The one-dimensional exponential model of B⁺

Four electrons on a continuous line repel by w(r) = exp(−r/3), in atomic units. A nucleus of charge 5 attracts each with v(x) = −5 exp(−|x|/3). E is the lowest singlet, and E′ the second singlet.

Bounds, including those on v, orbital energies and Onsager's cost, are rounded outwards (lower ones down, upper ones up). Gaps and the percentage recovered come from the printed numbers.

Cutting the line at ±13 with Neumann conditions can only lower E, and v ≥ −0.066 outside. With one, two, three or four electrons out there, their repulsion dropped and the rest bounded as below, the energy is at least −8.630 − 0.066 = −8.696, −7.116 − 2 × 0.066 = −7.248, −3.955 − 3 × 0.066 = −4.153 or −4 × 0.066 = −0.264. So a lower bound for |x| < 13 holds on the whole line, up to −8.696.

At the nucleus, v(0) = −5. Inside the cuts, orbitals 1 to 5 have energies of at least −3.955, −2.749, −2.068, −1.519, −1.119. Dropping w gives E ≥ −2 × 3.955 − 2 × 2.749 = −13.408.

Onsager: w is positive definite, so the four electrons with countercharge 2.8 at 0 have energy ≥ 0, self-terms included. In place of their repulsion, v becomes −2.2 exp(−|x|/3), at a cost of ½(4 + 2.8²)w(0) ≤ 5.920. The new levels inside the cuts give E ≥ −2 × 1.612 − 2 × 0.962 − 5.920 = −11.068, recovering 61% of w's effect (about 3.84).

A preliminary trial state gives E ≤ −9.57. Bazley's inequality w ≥ P[P(w + c)⁻¹P]⁻¹P − c holds for any projection P and shift c > 0. If P keeps the orbital products with energy under the cutoff −9.57 + 6c, all others stay at or above −9.57, and a finite matrix gives the bound. Projected singly, the pairs in the orbitals (1,1,2,2), even or odd under exchange, would trade means for harmonic means:
pair | number | ⟨w⟩ | 1/⟨1/(w + 0.1)⟩ − 0.1
(1,1) even | 1 | 0.802 | 0.779
(1,2) odd | 3 | 0.676 − 0.071 ≈ 0.605 | 0.577
(1,2) even | 1 | 0.676 + 0.071 ≈ 0.747 | 0.711
(2,2) even | 1 | 0.639 | 0.569
First order is about −13.408 + 0.802 + 3 × 0.605 + 0.747 + 0.639 ≈ −9.405. The cutoff −8.97 keeps 92 singlets and gives −9.581. The best trial state's main configurations in the first eight orbitals have these uncertified weights.
orbitals | energy | in that matrix's lowest state | in the best trial state
(1,1,2,2) | −2 × 3.955 − 2 × 2.749 = −13.408 | 0.8365 | 0.8333
(1,1,2,4) | −2 × 3.955 − 2.749 − 1.519 = −12.178 | 0.1228 | 0.1247
(1,1,3,3) | −2 × 3.955 − 2 × 2.068 = −12.046 | 0.0208 | 0.0211
(1,2,2,3) | −3.955 − 2 × 2.749 − 2.068 = −11.521 | 0.0167 | 0.0173
(1,1,4,4) | −2 × 3.955 − 2 × 1.519 = −10.948 | 0.0018 | 0.0018
(1,1,3,5) | −2 × 3.955 − 2.068 − 1.119 = −11.097 | 0.0007 | 0.0007
(1,2,3,4) | −3.955 − 2.749 − 2.068 − 1.519 = −10.291 | 0.0003 | 0.0004
all others | – | 0.0004 | 0.0007

Rayleigh–Ritz with walls at ±13 gives upper bounds, and gaps are relative to w's effect, 3.84.
c | cutoff | Neumann states | lower | upper | gap | time
0.1 | −8.97 | 92 | −9.5803 | −9.5713 | 0.23% | 0.16 s
0.3 | −7.77 | 244 | −9.5761 | −9.5718 | 0.11% | 0.28 s
0.7 | −5.37 | 1197 | −9.5737 | −9.5721 | 0.042% | 2.6 s
With fewer states, Neumann cuts at ±2 give −9.965 inside but only −12.323 outside, and walls there give −8.422. Neumann cuts at ±5 give −9.578 inside and −9.575 outside, and walls there give −9.568. Altogether −9.5737 ≤ E ≤ −9.5721.

The same method encloses the other state.
state | bound without w (inside the cuts) | main orbitals and weight | lower | upper | minus E
second singlet | −12.727 | (1,1,2,3), 66% | −9.0919 | −9.0904 | [0.4802, 0.4833]

Heavier nuclei give:
nuclear charge | E | E′ − E
6 | [−12.5213, −12.5194] | [0.6200, 0.6246]
7 | [−15.5491, −15.5469] | [0.7439, 0.7481]
9 | [−21.7692, −21.7676] | [0.9645, 0.9675]